Weighted cluster bounds for the attractive Hubbard model on the square lattice at n = 1

Spin-½ electrons move on an infinite two-dimensional lattice. The bond vectors, in the lattice basis, are (1,0), (0,1). Each site has four bonds.

  H = −Σ_bonds t T_ij + Σ_sites (U/2) q_i²,

with T_ij = Σ_σ (c†_iσ c_jσ + h.c.) and q_i = n_i − 1. Here t = 1 and U = −4. There is n = 1 electron per site, and e is the ground-state energy per site. How well do clusters of 2 to 8 sites, and stars, bound e from below?

Bounds are rounded outwards (lower ones down, upper ones up), and levels are rounded down unless marked “about”; a tiny safety margin can shift even round values. Unless stated otherwise, gaps and percentages come from the printed numbers.

Single bonds. Sharing each site's terms equally among its bonds writes H as a sum of two-site operators h.
  2 per cell: h = −T_12 − 0.5(q_1² + q_2²). Its covalent and even ionic singlets form [[0, −2], [−2, −1]]. With N = 0 to 4 electrons the lowest levels are −1, −1.5, −0.5 − 0.5√17 ≥ −2.5616, −1.5 and −1.
The minima add, so e ≥ 2 × (−2.5616) = −5.1232.

Stars. Give each site its own terms and half of each of its bonds. Its neighbours then enter through a single orbital 2, with hopping ½√(Σt²).
  Σt² = 4 × 1², so h = −T_12 − 2 q_1², with lowest levels −2, −1 − √2 ≥ −2.4143, −1 − √5 ≥ −3.2361, −1 − √2 ≥ −2.4143 and −2 for N = 0 to 4.
So e ≥ −3.2361.

Upper bounds come from trial states. Uncorrelated sites, filled at random so as to minimize just the on-site terms, have energy −2. A BCS state (on-site pair amplitudes up to 0.35) gives e ≤ −2.7969. Separate strips holding 7/8 of the bonds, in matrix-product states of bond dimension 120, give e ≤ −2.7624. A gap is the distance from a lower bound to −2.7969, relative to the energy −2 + 2.7969 = 0.7969 gained over the uncorrelated sites.

Anderson's clusters. Averaging a ground state over the lattice's symmetries keeps its energy and gives equivalent terms equal means. So if a cluster operator h has the same total coefficient, for each type of term, as one cell of H, then e = ⟨h⟩, which is at least the lowest level λ of h over all sectors of particle number and Sᶻ. Particle–hole symmetry makes a chemical potential unnecessary. A cluster's means refer to the lowest state of h, or to a mixture if there are several. The table gives the lower bound on e when each total is shared equally, and when the shares are optimized. Sites are named by position, so 10 is the site at (1,0).
row | sites | shape | bonds | largest sector | equal weights | optimized | gap | seconds
(a) | 00 01 10 | path | 2 | 9 | −4.1026 | −4.0001 | 151% | <0.1
(b) | 00 01 10 11 | 4-ring | 4 | 36 | −3.4143 | −3.4143 | 77% | <0.1
(c) | 00 01 02 11 | star | 3 | 36 | −3.7204 | −3.5167 | 90% | <0.1
(d) | 00 01 02 10 11 | 4-ring, one dangling site | 5 | 100 | −3.4992 | −3.3303 | 67% | 0.2
(e) | 01 10 11 12 21 | star | 4 | 100 | −3.5079 | −3.2361 | 55% | 0.1
(f) | 00 01 02 10 11 12 | two 4-rings | 7 | 400 | −3.3831 | −3.2801 | 61% | 0.3
(g) | 01 02 10 11 12 21 | 4-ring, two dangling sites | 6 | 400 | −3.4263 | −3.2324 | 55% | 0.3
(h) | 00 01 02 10 11 12 21 | two 4-rings, one dangling site | 8 | 1225 | −3.3761 | −3.2061 | 51% | 1
(i) | 00 01 02 10 11 12 20 21 | three 4-rings | 10 | 4900 | −3.2731 | −3.1424 | 43% | 10
(j) | 01 02 10 11 12 13 21 22 | two 4-rings, two dangling sites | 9 | 4900 | −3.4206 | −3.1780 | 48% | 5
With equal weights (d), (e), (g) and (j) each lose to some smaller cluster. Optimized, (e) with 5 sites beats every equal-weight row. At equal size, optimized (e) beats (d) and (g) beats (f) despite having fewer bonds.

Number the sites as listed, from 1. Row (a) has bonds 12 13. Its optimized weights round to
  h = −2(T_12 + T_13)/2 − 2 q_1².
With 0, 1, 2, … electrons the lowest levels are about −2.00, −2.73, −4.000, −4.000, −4.000, −2.73, −2.00. The proved minimum gives e ≥ −4.0001.

Row (e) has bonds 13 23 34 35. Its optimized weights round to
  h = −2(T_13 + T_23 + T_34 + T_35)/4 − 2 q_3².
The levels are about −2.00, −2.41, −3.236, −3.236, −3.236, −3.236, −3.236, −3.236, −3.236, −2.41, −2.00. The proved minimum gives e ≥ −3.2361.

Row (g) has bonds 12 14 25 34 45 46. Its optimized weights round to
  h = −0.19(T_12 + T_25)/2 − (T_14 + T_45)/2 − 0.81(T_34 + T_46)/2 − 0.15(q_1² + q_5²)/2 − 0.14 q_2² − 0.04(q_3² + q_6²)/2 − 1.67 q_4².
The levels are about −2.00, −2.37, −3.14, −3.15, −3.232, −3.221, −3.232, −3.221, −3.232, −3.15, −3.14, −2.37, −2.00. The proved minimum gives e ≥ −3.2324.

Row (j) has bonds 12 14 25 34 45 47 56 58 78. In its certificate, h is the sum over rows of the coefficient times the average of the operators.
operators | equal share | mean at equal shares (uncertified) | optimized coefficient, rounded
T_ij, total −2:
  T_12, T_78 | 2/9 | 1.45 | −0.2
  T_14, T_25, T_47, T_58 | 4/9 | 0.74 | −1
  T_34, T_56 | 2/9 | 1.44 | −0.29
  T_45 | 1/9 | 0.42 | −0.51
q_i², total −2:
  q_1², q_2², q_7², q_8² | 1/2 | 0.69 | −0.53
  q_3², q_6² | 1/4 | 0.75 | −0.02
  q_4², q_5² | 1/4 | 0.65 | −1.45
The levels are about −2.00, −2.27, −2.88, −2.93, −3.04, −3.05, −3.154, −3.157, −3.178, −3.157, −3.154, −3.05, −3.04, −2.93, −2.88, −2.27, −2.00. The proved minimum gives e ≥ −3.1781. A separate certificate, not shown, has less rounded coefficients, and its own minimum over all particle numbers gives −3.1780. Equal weights let ⟨T_12⟩ exceed ⟨T_45⟩ by 1.03, and the optimum brings both to about 0.91.

Reweighting (j) gains 0.2426, or 39% of its gap at equal weights. By the unrounded bounds of separate runs, reweighting only T_ij gives 51% of that gain and only q_i² gives 9%.

The gap 0.3811 of (j) splits among the terms of H by the difference of their uncertified means:
term | coefficient per site | mean in the bound | in the best trial state | part of the gap
T_ij | −2 | 0.9085 | 0.6602 | 0.497
q_i² | −2 | 0.6805 | 0.7383 | −0.116

Result: −3.1424 ≤ e ≤ −2.7969, a gap of 43%. The lower bound comes from row (i), by a separate certificate that is not shown.